Raising a 2-RDM bound without knowing the answer: 8 electrons in 8 orbitals of Fe(NH)₂ with its Fe–N2 and Fe–N4 bonds stretched to 2.35 Å

Fe(NH)₂, linear at the metal, with its Fe–N2 and Fe–N4 bonds stretched from 1.65 to 2.35 Å. It lies along z. Bond lengths in Å: N4–H5 1.02. We keep 8 electrons in 8 localized ROHF/def2-SVP orbitals of the triplet, and freeze the other 34. Filled in the mean field: 1 = σ(N4–H5), 2 = sp(N4), 3 = px(N4). Half filled: 4 = dxy(Fe), 5 = py(N4). Empty: 6 = s(Fe), 7 = dz²(Fe), 8 = σ*(N4–H5).

H = Σ h_pq E_pq + ½ Σ (pq|rs)(E_pq E_rs − δ_qr E_ps), where E_pq = a_p†a_q + b_p†b_q, and a and b annihilate up and down electrons. Our bounds are for this finite model, defined by these rounded integrals, with h_pq = h_qp, (pq|rs) = (qp|rs) = (rs|pq) and all others zero. Repulsion integrals under 10 were replaced by their mean field. All energies are in millihartree.
h11 = −3961, h22 = −3996, h33 = −3639, h44 = −1941, h55 = −3726, h66 = −1773, h77 = −2012, h88 = −2988, h12 = −307, h16 = −128, h17 = −41, h18 = −665, h26 = 391, h27 = 201, h28 = 24, h67 = −11, h68 = −46, h78 = 23
(11|11) = 737, (11|22) = 448, (11|33) = 523, (11|44) = 179, (11|55) = 538, (11|66) = 187, (11|77) = 194, (11|88) = 670, (22|22) = 672, (22|33) = 567, (22|44) = 264, (22|55) = 582, (22|66) = 258, (22|77) = 293, (22|88) = 459, (33|33) = 602, (33|44) = 217, (33|55) = 558, (33|66) = 223, (33|77) = 236, (33|88) = 504, (44|44) = 869, (44|55) = 217, (44|66) = 363, (44|77) = 785, (44|88) = 177, (55|55) = 638, (55|66) = 224, (55|77) = 237, (55|88) = 519, (66|66) = 275, (66|77) = 357, (66|88) = 186, (77|77) = 852, (77|88) = 193, (88|88) = 666
(12|12) = 19, (13|13) = 44, (15|15) = 45, (18|18) = 167, (23|23) = 94, (25|25) = 96, (26|26) = 27, (27|27) = 14, (28|28) = 35, (35|35) = 30, (38|38) = 25, (46|46) = 10, (47|47) = 37, (58|58) = 27, (67|67) = 21
(11|12) = 48, (11|16) = 40, (11|17) = 27, (11|18) = 47, (11|26) = −53, (11|27) = −33, (11|28) = 54, (11|67) = 14, (22|16) = 18, (22|18) = 130, (22|26) = −93, (22|27) = −51, (22|28) = −52, (22|67) = 18, (22|68) = 26, (22|78) = 14, (33|12) = 35, (33|16) = 22, (33|17) = 12, (33|18) = 128, (33|26) = −74, (33|27) = −45, (33|67) = 16, (33|68) = 16, (44|12) = −17, (44|16) = −15, (44|17) = −23, (44|18) = 27, (44|26) = 16, (44|27) = 37, (44|28) = −23, (44|67) = −86, (55|12) = 37, (55|16) = 23, (55|17) = 13, (55|18) = 135, (55|26) = −78, (55|27) = −48, (55|67) = 17, (55|68) = 17, (66|18) = 30, (66|28) = −19, (66|67) = −20, (77|12) = −18, (77|16) = −12, (77|17) = −25, (77|18) = 34, (77|27) = 40, (77|28) = −28, (77|67) = −93, (77|78) = 10, (88|12) = 33, (88|16) = 37, (88|17) = 24, (88|18) = 28, (88|26) = −60, (88|27) = −37, (88|28) = 42, (88|67) = 15
(12|18) = 23, (12|28) = 21, (13|23) = 37, (13|38) = 26, (15|25) = 38, (15|58) = 28, (18|26) = −25, (18|27) = −14, (18|68) = 16, (18|78) = 11, (23|36) = −12, (23|37) = −10, (23|38) = 21, (25|56) = −14, (25|57) = −11, (25|58) = 23, (26|27) = 17

We want a good lower bound on the energy E of the lowest triplet, and will compare with a trial state only at the end. The variational 2-RDM (two-electron reduced density matrix) lower bound, or bootstrap, is a semidefinite program. Its unknowns are the one- and two-body moments (expectation values), and it minimizes ⟨H⟩ under conditions that the true state meets. The moments that it finds, the minimizer, need not be those of any state. They can be taken real, and averaged over spin rotations and the changes of orbitals' signs that leave H unchanged. For an open shell, averaging over rotations makes the program smaller but the bound weaker. We start with the sum rules ⟨N⟩ = 8, ⟨E_pq N⟩ = 8⟨E_pq⟩ and ⟨S²⟩ = 2, and with ⟨O†O⟩ ≥ 0 for every O that removes two electrons (the P condition), adds two (Q) or moves one (G). At each step we try further conditions, going on to larger ones, up to a limit, if none gains much. We shortlist them by their results, and from that list keep the cheapest that gains at least half as much as the best.

For orbital 1, say, α1 = a1†a1, β1 = b1†b1, α1′ = 1 − α1, n1 = E11, m1 = 2 − n1, q1 = n1 − 1, S1 is its spin, and z1 and s1 project on zero and single occupation. Numbers are computed in floating point unless they are called proved. Proved bounds are rounded outwards. Unproved energies and gains can be off by 1 in their last digit, as we round them so that they add up. Working uses the printed numbers, an expectation value given without working uses the unrounded moments, and a 0 may be a small number rounded.

Step 1. P, Q and G give −16320.599. We show a few of the moments, rounded, in units of 10⁻⁴.
moment | meaning | minimizer
q4 | excess electrons in dxy(Fe) | −3787
n7 | electrons in dz²(Fe) | 2944
m3 | holes in px(N4) | 2297
q4n7 | excess electrons in dxy(Fe) times electrons in dz²(Fe) | −2706
q4n6 | excess electrons in dxy(Fe) times electrons in s(Fe) | −1897
m3q4 | holes in px(N4) times excess electrons in dxy(Fe) | −1710
S4·S5 | spin correlation of dxy(Fe) and py(N4) | 1553
S3·S5 | spin correlation of px(N4) and py(N4) | 159
S3·S6 | spin correlation of px(N4) and s(Fe) | −156
E76 | an electron from s(Fe) to dz²(Fe) | −2139
E81² | a pair from σ(N4–H5) to σ*(N4–H5) | −1951
E81E62 | electrons from σ(N4–H5) to σ*(N4–H5) and from sp(N4) to s(Fe) | 897

Erdahl's T1 condition is ⟨O†O + OO†⟩ ≥ 0 for any sum O of products of three annihilators. The three-body terms cancel. The negative eigenvalues of the whole T1 matrix, over spin orbitals, add up to −1248 in those units, with most weight on products of the orbitals 128 (12%), 178 (12%), 138 (10%) and 267 (9%).

To find the numbered tests, we scan thousands of simple inequalities at the minimizer, and pick a few that it breaks, favouring short ones with a large estimated gain.

(1) X = m3 − q5, or 3 less the electrons in px(N4) and py(N4), takes integer values, so X² ≥ X.
⟨X⟩ = ⟨m3 − q5⟩ = 2297 − 1136 = 1161
⟨X²⟩ = ⟨1 + m3 + 2 z3 − s5 − 2 m3q5⟩ = 10000 + 2297 + 2(34) − 8791 − 2(1661) = 252
⟨½X(X − 1)⟩ = ½(252) − ½(1161) = −454.5, which is impossible.

(2) The spin of σ(N4–H5) can't pair fully with sp(N4) and dz²(Fe) at once. They have spin j ≤ 1, and its product with a spin ½ is at least −(j + 1)/2. So S1·(S2 + S7) ≥ −s1.
⟨s1 + S1·S2 + S1·S7⟩ = 63 + (−29) + (−77) = −43, which is impossible.

(3) While dxy(Fe) holds one electron, the other orbitals have spin ½ or 3/2, to make 1 in all. Then S4·S = ½(S² + S4² − (S − S4)²) is 1 or −½. So S4·S ≤ s4.
⟨S4·S⟩ = ⟨¾ s4 + S1·S4 + S2·S4 + S3·S4 + S4·S5 + S4·S6 + S4·S7 + S4·S8⟩ = ¾(6212) + (−8) + 1 + 147 + 1553 + 90 + 59 + (−6) = 6495
⟨s4 − S4·S⟩ = 6212 − 6495 = −283, which is impossible.

Braces limit O to some orbitals. Three sets in braces give the orbitals for each of O's three factors. We can ask that a few orbitals have a positive reduced density matrix, with only the electron numbers and spins that the other orbitals can complete. Its higher moments are new unknowns, shared with any other condition on those orbitals. Three-positivity is ⟨O†O⟩ ≥ 0 for every O with terms of degree one and three, with the three-body moments as new unknowns. A triangle inequality says that the probabilities of an occupation pattern on three spin orbitals and of its opposite have a nonnegative sum.
A condition's cost is its number of Lagrange multipliers: one for an equation or inequality, and r(r + 1)/2 for each spin block with r rows, which makes 6304 for P, Q and G. Its least eigenvalue is that of its matrix at the current minimizer, in the moments' units, with a row for each distinct product of operators. Its gain is the rise in the bound when we add it and solve again. A density matrix has a row for each allowed state. Higher moments are chosen to make the least eigenvalue as large as possible, even where kept conditions share them.
To search for good orbitals for a type of condition, we estimate the gains of many choices, solve with up to three of the most promising, and list the best. Other candidates may just take the orbitals of a numbered test. In all we solve with 15 conditions, and list 11.
condition | cost | least eigenvalue | gain
(2) alone | 1 | – | 0.062
(1) alone | 1 | – | 2.580
(3) for every choice of orbitals | 8 | – | 0.048
(1) for every choice of orbitals | 28 | – | 2.580
density matrix of {1,5,8} | 105 | −3.4 | 0.893
density matrix of {1,2,7} | 105 | −2.3 | 0.275
T1 on {1,2,3,8} | 220 | −45 | 1.046
density matrices of {1,2,7}, {1,2,8}, {1,5,8} and {4,6,7} | 420 | −11 | 5.385
T1 on {1,6,8}{6,7,8}{1,2,7,8} | 650 | −44 | 1.600
three-positivity on {1,5,8} | 1094 | −27 | 0.824
all triangle inequalities | 1120 | −20 | 0.317
We keep the density matrices of {1,2,7}, {1,2,8}, {1,5,8} and {4,6,7}, and the bound rises to −16315.214.

Step 2. From here on we mostly pick moments that have changed a lot, or that a test below depends on.
moment | meaning | last minimizer | minimizer
m1 | holes in σ(N4–H5) | 287 | 241
m3 | holes in px(N4) | 2297 | 496
s4 | dxy(Fe) singly occupied | 6212 | 8457
m3n8 | holes in px(N4) times electrons in σ*(N4–H5) | 191 | 162
E87 | an electron from dz²(Fe) to σ*(N4–H5) | −35 | −109

T2 is like T1, but for products of a creator followed by two annihilators. The negative eigenvalues of T1 add up to −997, led by 267 (12%), 158 (11%), 128 (9%) and 138 (6%). Those of T2 add up to −4433, led by 6†18 (5%), 2†25 (4%), 8†58 (4%) and 7†18 (4%).

(4) This tests the amplitude for moving a pair from px(N4) to σ*(N4–H5) with the T2 operators u = a3†a1a8, v = b3†a1b1 and w = b8†a1b3, writing (u,v) for ⟨u†v + vu†⟩.
(u,u) = ⟨α1α3′α8 + α1′α3α8′⟩ = ⟨α1′ − α1′α3′ − α1′α8 + α3′α8⟩ = 121 − 50 − 109 + 35 = −3, which is already impossible
(v,v) = ⟨α1β1β3′ + α1′β1′β3⟩ = ⟨β3′ + α1′β1′ − α1′β3′ − β1′β3′⟩ = 248 + 96 − 30 − 50 = 264
(w,w) = ⟨α1β3β8′ + α1′β3′β8⟩ = ⟨1 − α1′ − β3′ − β8 + α1′β3′ + α1′β8 + β3′β8⟩ = 10000 − 121 − 248 − 128 + 30 + 107 + 35 = 9675
(u,v) = ⟨a8†b3†b1a3⟩ = −26
(u,w) = ⟨a8†b8†b3a3⟩ = −377
(v,w) = 0
For O = 20u + 2v + w, (O,O) = 400(−3) + 4(264) + 9675 + 80(−26) + 40(−377) + 4(0) = −7629, which is impossible.

(5) The spin of px(N4) can couple to σ(N4–H5) only while that holds one electron, and S1·S3 is −¾ in a singlet and ¼ in a triplet. So S1·S3 ≤ ¼ s1.
⟨¼ s1 − S1·S3⟩ = ¼(50) − 30 = −17.5, which is impossible.

T2′ extends T2 by letting each of its two squares add its own single annihilators, on any of the same orbitals, to O. Doublet or quartet limits O to that spin.
We solve with 25 conditions, and list 12. From a long list like this one we also drop some at random, but never the best of all.
condition | cost | least eigenvalue | gain
(4) alone | 1 | – | 0.074
(5) alone | 1 | – | 0.035
T2′ on {1,2,8}†{5}{1,2,8} | 396 | −51 | 0.661
density matrices of {1,3,5}, {1,3,8}, {1,6,7} and {2,5,8} | 420 | −3.4 | 0.626
T2 on {1,3,8} | 423 | −39 | 0.135
density matrix of {1,2,5,8} | 943 | −1.1 | 1.336
density matrices of {1,2,3,8} and {1,2,5,8} | 1886 | −1.1 | 1.915
T1 on {1,2,3,6,7,8} | 2695 | −49 | 2.017
quartet T2 on {1,2,6,7,8}†{1,5,6,7,8}{2,5,6,7,8} | 2850 | −39 | 1.254
T2′ on {1,2,5,8} | 2928 | −51 | 0.823
T1 on {1,2,3,5,6,7,8} | 6958 | −53 | 2.430
T2′ on {1,2,5,8}†{1,2,8}{2,5,6,7,8} | 7962 | −51 | 2.187
We keep the density matrix of {1,2,5,8}, and the bound rises to −16313.878.

Step 3.
moment | meaning | last minimizer | minimizer
q4 | excess electrons in dxy(Fe) | −1543 | −1335
s4 | dxy(Fe) singly occupied | 8457 | 8665
z3 | px(N4) empty | 32 | 19
m3q5 | holes in px(N4) times excess electrons in py(N4) | 443 | 537
E81 | an electron from σ(N4–H5) to σ*(N4–H5) | 9 | 15

The negative eigenvalues of T1 add up to −838, led by 267 (11%), 158 (11%), 138 (9%) and 128 (8%). Those of T2 add up to −3512, led by 6†18 (5%), 7†18 (5%), 8†18 (4%) and 8†58 (3%).

(6) X = α5 + β5 − β2′ − α3′ − β3′ takes integer values, so X(X − 1) ≥ 0.
⟨½X(X − 1)⟩ = ⟨β2′ + α3′ + β3′ + β2′α3′ + β2′β3′ − β2′α5 − β2′β5 + α3′β3′ − α3′α5 − β3′α5 − α3′β5 − β3′β5 + α5β5⟩ = 67 + 310 + 310 + 11 + 20 − 38 − 48 + 19 − 282 − 296 − 296 − 282 + 479 = −26, which is impossible.

condition | cost | least eigenvalue | gain
(6) for every choice of orbitals | 168 | – | 0.064
density matrices of {1,2,3,8} and {1,6,7,8} | 1886 | −1.4 | 1.040
T1 on {1,2,3,5,6,7,8} | 6958 | −41 | 1.565
T2′ on {1,2,6,7,8}†{1,2,6,8}{1,2,6,7,8} | 9790 | −68 | 1.688
We keep the density matrices of {1,2,3,8} and {1,6,7,8}, and the bound rises to −16312.838.

Step 4.
moment | meaning | last minimizer | minimizer
q4 | excess electrons in dxy(Fe) | −1335 | −483
s4 | dxy(Fe) singly occupied | 8665 | 9517
q4n8 | excess electrons in dxy(Fe) times electrons in σ*(N4–H5) | −250 | −47
S1·S4 | spin correlation of σ(N4–H5) and dxy(Fe) | 4 | 42
E31² | a pair from σ(N4–H5) to px(N4) | 60 | 30

The negative eigenvalues of T1 add up to −458, led by 148 (21%), 267 (13%), 256 (6%) and 266 (5%). Those of T2 add up to −1572, led by 2†25 (7%), 8†48 (6%), 4†18 (6%) and 1†14 (5%).

(7) W = S1·S7 − 3 S1·S4 vanishes unless σ(N4–H5) has an unpaired electron. If only orbital 7 has one too, W ≥ −¾, and if only 4 has, W ≥ −¾. If both have, W is −½ in the quartet and ½ ± ½√13 in the doublets. So, rounding down, W ≥ −(11/8) s1.
⟨(11/8) s1 + S1·S7 − 3 S1·S4⟩ = (11/8)(41) + (−13) − 3(42) ≈ −83, which is impossible.

(8) This tests the spins and occupations of σ(N4–H5), dxy(Fe) and σ*(N4–H5) with the T2 operators u = a4†a1a8, v = b4†a1b8 and w = b4†b1a8.
(u,u) = ⟨α1α4′α8 + α1′α4α8′⟩ = ⟨α8 + α1′α4 − α1′α8 − α4α8⟩ = 120 + 31 − 99 − 63 = −11, which is already impossible
(v,v) = ⟨α1β4′β8 + α1′β4β8′⟩ = ⟨β8 + α1′β4 − α1′β8 − β4β8⟩ = 120 + 59 − 96 − 63 = 20
(w,w) = ⟨β1β4′α8 + β1′β4α8′⟩ = ⟨α8 + β1′β4 − β1′α8 − β4α8⟩ = 120 + 31 − 96 − 33 = 22
(u,v) = ⟨a4†b8†b4a8⟩ = −30
(u,w) = ⟨a1†b4†b1a4⟩ = −28
(v,w) = ⟨−a1†b8†b1a8⟩ = −4
For O = 2u + v + w, (O,O) = 4(−11) + 20 + 22 + 4(−30) + 4(−28) + 2(−4) = −242, which is impossible.

The Brillouin conditions are ⟨[H, E_pq]⟩ = 0, which holds in any eigenstate.
We solve with 10 conditions, and list 9.
condition | cost | least eigenvalue | gain
(7) alone | 1 | – | 0.009
Brillouin conditions | 28 | – | 0.038
density matrix of {1,4,8} | 105 | −4.7 | 0.024
(8) for every choice of orbitals | 168 | – | 0.019
(7) for every choice of orbitals | 336 | – | 0.018
density matrices of {1,2,4}, {1,4,6}, {1,4,7} and {1,4,8} | 420 | −4.7 | 0.025
T1 on {1,2,3,4,6,7,8} | 6958 | −48 | 0.630
T2′ on {1,2,6,7,8}†{1,2,6,8}{1,2,6,7,8} | 9790 | −23 | 0.917
T2′ on {1,2,4,6,7,8}†{1,2,6,7}{1,2,6,7,8} | 14076 | −49 | 0.943
We keep T1 on {1,2,3,4,6,7,8}, and the bound rises to −16312.208.

Step 5.
moment | meaning | last minimizer | minimizer
m3 | holes in px(N4) | 311 | 252
S1·S4 | spin correlation of σ(N4–H5) and dxy(Fe) | 42 | 2
S3·S6 | spin correlation of px(N4) and s(Fe) | 31 | 35
S5·S6 | spin correlation of py(N4) and s(Fe) | −70 | −12
E83² | a pair from px(N4) to σ*(N4–H5) | −331 | −396

The negative eigenvalues of T1 add up to −105, led by 256 (21%), 257 (21%), 267 (9%) and 266 (7%). Those of T2 add up to −621, led by 2†25 (12%), 2†26 (4%), 5†26 (4%) and 6†56 (3%).

(9) While px(N4) holds one electron, the other orbitals have spin ½ or 3/2, to make 1 in all. Then S3·S = ½(S² + S3² − (S − S3)²) is 1 or −½. So S3·S ≤ s3.
⟨S3·S⟩ = ⟨¾ s3 + S1·S3 + S2·S3 + S3·S4 + S3·S5 + S3·S6 + S3·S7 + S3·S8⟩ = ¾(240) + 2 + 3 + 11 + 11 + 35 + 21 + 4 = 267
⟨s3 − S3·S⟩ = 240 − 267 = −27, which is impossible.

condition | cost | least eigenvalue | gain
(9) for every choice of orbitals | 8 | – | 0.027
density matrices of {1,2,4}, {1,2,6}, {2,5,6} and {5,6,7} | 420 | −1.0 | 0.064
all triangle inequalities | 1120 | 2.2 | 0.000
quartet T2 on {2,5,6,7,8}†{1,3,4,5,6,7,8}{2,3,4,5,6,7,8} | 9870 | −17 | 0.246
T2′ on {1,2,4,6,7,8}†{1,2,6,7}{1,2,6,7,8} | 14076 | −11 | 0.433
all of T1 | 15792 | −21 | 0.111
T2′ on {1,2,5,6,7,8} | 30201 | −41 | 1.176
We keep T2′ on {1,2,5,6,7,8}, and the bound rises to −16311.032.

Step 6.
moment | meaning | last minimizer | minimizer
n7 | electrons in dz²(Fe) | 272 | 127
q4 | excess electrons in dxy(Fe) | −360 | −164
s4 | dxy(Fe) singly occupied | 9640 | 9836
E32² | a pair from sp(N4) to px(N4) | −1 | −5
E81E26 | electrons from σ(N4–H5) to σ*(N4–H5) and from s(Fe) to sp(N4) | −89 | −77

The negative eigenvalues of T2 add up to −110, led by 2†45 (16%), 5†45 (9%), 4†18 (8%) and 8†44 (7%).

condition | cost | least eigenvalue | gain
Brillouin conditions | 28 | – | 0.000
density matrices of {1,4,8}, {4,5,8}, {4,6,8} and {4,7,8} | 420 | −0.50 | 0.009
all triangle inequalities | 1120 | −3.6 | 0.001
T2′ on {1,2,4,6,7}†{1,2,6,7}{2,4,6,7,8} | 16513 | −3.8 | 0.164
three-positivity on {2,4,5,6,7} | 21330 | −6.1 | 0.374
We keep three-positivity on {2,4,5,6,7}, and the bound rises to −16310.658.

We stop here, as the conditions' gains have become small next to their total so far.

How much is still missing? The bound has risen by 9.941, while the sum of T2's negative eigenvalues, in units of 10⁻⁴, has gone from −6876 to −38. But that sum can't see what T2 itself misses, so a small one doesn't mean a small gap. To know, we need an upper bound.
A configuration lists the number of electrons in each orbital. The upper bound comes from a trial state, here the lowest triplet eigenvector, at −16310.309. Its main configurations, with their weights rounded down, are 22211000 98.4%, 02211002 0.84%, 21211100 0.21%, 12211001 0.14%, 11211101 0.08%, 21211010 0.05%. So the gap was 10.290 and is now 0.349, with 97% of it closed.

These six additions cost 61738. Leaving out each addition in turn would lose 0.205, 0.036, 0.061, 0.032, 0.694 and 0.374. For comparison, P, Q and G would leave 6.142 with all of T1 at a cost of 15792, or 0.979 with all of T2′ at a cost of 164856.

For the member of the multiplet with Sz = S, which S₊ annihilates, instead of the average over rotations, P, Q and G alone would cost 18200 and leave an energy gap of 3.185.

For the conditions that we kept, the Lagrange multipliers write H as a constant plus terms with nonnegative expectation values (a sum-of-squares certificate, too long to print). Rounding them and the trial state, checking in exact arithmetic and rounding the result outwards proves −16310.659 ≤ E ≤ −16310.308.
Evaluating the certificate in the trial state shows where the remaining gap is, rounded so as to add up: 0.009 in P, 0.095 in Q, 0.072 in G, 0.001 in the density matrices of {1,2,7}, {1,2,8}, {1,5,8} and {4,6,7}, 0.021 in the density matrix of {1,2,5,8}, 0.022 in the density matrices of {1,2,3,8} and {1,6,7,8}, 0.014 in T1 on {1,2,3,4,6,7,8}, 0.062 in T2′ on {1,2,5,6,7,8} and 0.053 in three-positivity on {2,4,5,6,7}.